Onsager's bound for Tl⁵⁺

In atomic units and in the continuum, 76 electrons around a fixed charge 81 have H = Σ (pᵢ²/2 − 81/rᵢ) + Σ 1/rᵢⱼ, with 2850 pairs. Bound the lowest energy E.

Final and intermediate bounds are rounded outwards (lower ones down, upper ones up), with their coefficients rounded in the safe direction. Gaps and percentages come from the printed numbers.

1. Bare shells. The repulsion is positive and can be dropped. The levels −6561/(2n²), with 2n² places each, fill as 2, 8, 18, 32, 16, so E ≥ −(6561/2)·(2 + 8/4 + 18/9 + 32/16 + 16/25) ≥ −28350.

2. Screened shells. Let v = δ/(e^(δr) − 1). Lowering the centrifugal 1/r² to v² + δv makes −81v solvable (Eckart), with levels −(81/n − nδ/2)²/2 for all ℓ < n. Once n²δ ≥ 162 a level counts as 0, which is higher. Their filled sum is at least
S = −(81 − δ/2)² − 4(81/2 − δ)² − 9(27 − 3δ/2)² − 16(81/4 − 2δ)² = −26244 + 2430δ − 177δ²/2, if δ ≥ 6.48, which unbinds n = 5 and leaves 16 of the 76 at zero energy.
A cloud with potential Q(1/r − v) turns p²/2 − 81/r into Q/81 of the screened operator plus 1 − Q/81 of the bare one, and each is filled separately.

3. Onsager's inequality. The kernel (1 − e^(−μr))/r < 1/r is positive definite, and completing its square about a potential u(r)/r with u(0) = 0 gives Σ 1/rᵢⱼ ≥ Σ u(rᵢ)/rᵢ − ½∫(u′² + u″²/μ²)dr − 38μ. For u = Q(1 − rv) the integral term is Q²(δ + δ³/(5μ²))(15 − π²)/36, and (15 − π²)/36 < 1/7. The best μ/δ is near (Q²/665)^(1/3). Here and below, the rows show the best Q from a scan of integers, and a few others.
Q = 38, μ = 1.3δ: E ≥ (38/81)S − (43/81)·28350 − (1444/7 + 1444/(35·1.3²) + 76·1.3/2)δ ≥ −27370 + 859.9δ − 41.52δ², at least −22930 for δ = 10.
Q = 57, μ = 1.7δ: E ≥ (19/27)S − (8/27)·28350 − (3249/7 + 3249/(35·1.7²) + 76·1.7/2)δ ≥ −26870 + 1149δ − 62.28δ², at least −21580 for δ = 9.2.
Q = 76, μ = 2.1δ: E ≥ (76/81)S − (5/81)·28350 − (5776/7 + 5776/(35·2.1²) + 76·2.1/2)δ ≥ −26380 + 1337δ − 83.04δ², at least −21000 for δ = 8.1.
Q = 81, μ = 2.1δ: E ≥ S − (6561/7 + 6561/(35·2.1²) + 76·2.1/2)δ ≥ −26250 + 1370δ − 88.5δ², at least −20950 for δ = 7.7.

4. A trial state. For this bound, take the filling 1s² 2p⁶ 2s² 3d¹⁰ 3s² 3p⁶ 4f¹⁴ 4s² 4p⁶ 4d¹⁰ 5g¹⁶, which needn't be the atom's own. Average over determinants and drop exchange. By Newton's theorem each pair repels by at most ⟨1/r⟩ of its later member, so each subshell sees a point charge Z* and can be hydrogenic. Within a nodeless one there is a further factor 1 − C(4n, 2n)/16ⁿ, at most 5/8 for 1s, 0.73 for 2p, 0.78 for 3d, 0.81 for 4f and 0.83 for 5g. Some combination of hydrogenic 3d and 4d is orthogonal to the 3d already chosen, and serves as 4d with energy at most −Z*²/32; likewise for 2s, 3s, 3p, 4s and 4p.
1s²: Z* = 81 − 5/16 = 80.6875, energy −2·80.6875²/2 ≤ −6510
2p⁶: Z* = 81 − 2 − 2.5·0.73 = 77.175, energy −6·77.175²/8 ≤ −4466
2s²: Z* = 81 − 8 − 0.5 = 72.5, energy −2·72.5²/8 ≤ −1314
3d¹⁰: Z* = 81 − 10 − 4.5·0.78 = 67.49, energy −10·67.49²/18 ≤ −2530
3s²: Z* = 81 − 20 − 0.5 = 60.5, energy −2·60.5²/18 ≤ −406
3p⁶: Z* = 81 − 22 − 2.5 = 56.5, energy −6·56.5²/18 ≤ −1064
4f¹⁴: Z* = 81 − 28 − 6.5·0.81 = 47.735, energy −14·47.735²/32 ≤ −996
4s²: Z* = 81 − 42 − 0.5 = 38.5, energy −2·38.5²/32 ≤ −92
4p⁶: Z* = 81 − 44 − 2.5 = 34.5, energy −6·34.5²/32 ≤ −223
4d¹⁰: Z* = 81 − 50 − 4.5 = 26.5, energy −10·26.5²/32 ≤ −219
5g¹⁶: Z* = 81 − 60 − 7.5·0.83 = 14.775, energy −16·14.775²/50 ≤ −69
The sum is −17889, and rounding up, E ≤ −17880.

Result: −20950 ≤ E ≤ −17880. Relative to the trial state's total binding, 17880, the gaps are 58.6% (no repulsion) and 17.2% (Onsager). Screening with Q = 81 closes 70.7% of the first gap.

Uncertified slack: at Q = 81 and δ = 7.7 the true one-particle levels are 1s² −2976, 2s² −538, 2p⁶ −533, 3s² −119, 3p⁶ −115, 3d¹⁰ −105, 4s² −12, 4p⁶ −8.6, 4d¹⁰ −1.9, with 30 left near zero. They sum to about −12299, against S ≈ −12780, so step 2 loses 481. A numerical mean field with exchange gives −18956, which is 1076 below the trial bound. That leaves 1513 of the gap 3070 to Onsager's step and that estimate's own error.

Rescaling step 1 shows that a state with kinetic energy T has a nuclear attraction of at most 2√(28350T). In the state of energy E, T = −E ≥ 17880 by the virial theorem, and the repulsion is the attraction less 2T. That falls with T here, so ⟨Σ 1/rᵢⱼ⟩ ≤ 2√(28350·17880) − 2·17880 ≤ 9270.

Second case. Onsager's bound for Th¹⁴⁺. 76 electrons around a fixed charge 90 have H = Σ (pᵢ²/2 − 90/rᵢ) + Σ 1/rᵢⱼ, with 2850 pairs.

1. Bare shells. The levels −4050/n², with 2n² places each, fill as 2, 8, 18, 32, 16, so E ≥ −4050·(2 + 8/4 + 18/9 + 32/16 + 16/25) ≥ −35000.

2. Screened shells. Their filled sum is at least
S = −(90 − δ/2)² − 4(45 − δ)² − 9(30 − 3δ/2)² − 16(45/2 − 2δ)² = −32400 + 2700δ − 177δ²/2, if δ ≥ 7.2, which unbinds n = 5 and leaves 16 of the 76 at zero energy.

3. Onsager's inequality. The kernel (1 − e^(−μr))/r < 1/r is positive definite, and completing its square about a potential u(r)/r with u(0) = 0 gives Σ 1/rᵢⱼ ≥ Σ u(rᵢ)/rᵢ − ½∫(u′² + u″²/μ²)dr − 38μ. The best μ/δ is near (Q²/665)^(1/3).
Q = 38, μ = 1.3δ: E ≥ (19/45)S − (26/45)·35000 − (1444/7 + 1444/(35·1.3²) + 76·1.3/2)δ ≥ −33910 + 859.9δ − 37.37δ², at least −28980 for δ = 12.
Q = 57, μ = 1.7δ: E ≥ (19/30)S − (11/30)·35000 − (3249/7 + 3249/(35·1.7²) + 76·1.7/2)δ ≥ −33360 + 1149δ − 56.05δ², at least −27480 for δ = 10.
Q = 76, μ = 2.1δ: E ≥ (38/45)S − (7/45)·35000 − (5776/7 + 5776/(35·2.1²) + 76·2.1/2)δ ≥ −32810 + 1337δ − 74.74δ², at least −26840 for δ = 8.9.
Q = 86, μ = 2.2δ: E ≥ (43/45)S − (2/45)·35000 − (7396/7 + 7396/(35·2.2²) + 76·2.2/2)δ ≥ −32520 + 1396δ − 84.57δ², at least −26760 for δ = 8.3.

4. A trial state.
1s²: Z* = 90 − 5/16 = 89.6875, energy −2·89.6875²/2 ≤ −8043
2p⁶: Z* = 90 − 2 − 2.5·0.73 = 86.175, energy −6·86.175²/8 ≤ −5569
2s²: Z* = 90 − 8 − 0.5 = 81.5, energy −2·81.5²/8 ≤ −1660
3d¹⁰: Z* = 90 − 10 − 4.5·0.78 = 76.49, energy −10·76.49²/18 ≤ −3250
3s²: Z* = 90 − 20 − 0.5 = 69.5, energy −2·69.5²/18 ≤ −536
3p⁶: Z* = 90 − 22 − 2.5 = 65.5, energy −6·65.5²/18 ≤ −1430
4f¹⁴: Z* = 90 − 28 − 6.5·0.81 = 56.735, energy −14·56.735²/32 ≤ −1408
4s²: Z* = 90 − 42 − 0.5 = 47.5, energy −2·47.5²/32 ≤ −141
4p⁶: Z* = 90 − 44 − 2.5 = 43.5, energy −6·43.5²/32 ≤ −354
4d¹⁰: Z* = 90 − 50 − 4.5 = 35.5, energy −10·35.5²/32 ≤ −393
5g¹⁶: Z* = 90 − 60 − 7.5·0.83 = 23.775, energy −16·23.775²/50 ≤ −180
The sum is −22964, and rounding up, E ≤ −22960.

Result: −26760 ≤ E ≤ −22960. Relative to the trial state's total binding, 22960, the gaps are 52.4% (no repulsion) and 16.6% (Onsager). Screening with Q = 86 closes 68.4% of the first gap.

Uncertified slack: at Q = 86 and δ = 8.3 the true one-particle levels are 1s² −3701, 2s² −689, 2p⁶ −683, 3s² −167, 3p⁶ −162, 3d¹⁰ −152, 4s² −27, 4p⁶ −23, 4d¹⁰ −15, 5s² −2.5, 4f¹⁴ −2.0, 5p⁶ −1.8, 6s² −1.0, 5d⁶ −0.89. They sum to about −16097, against (43/45)S − (2/45)·35000 ≈ −16927, so step 2 loses 830. A numerical mean field with exchange gives −24306, which is 1346 below the trial bound. That leaves 1624 of the gap 3800 to Onsager's step and that estimate's own error.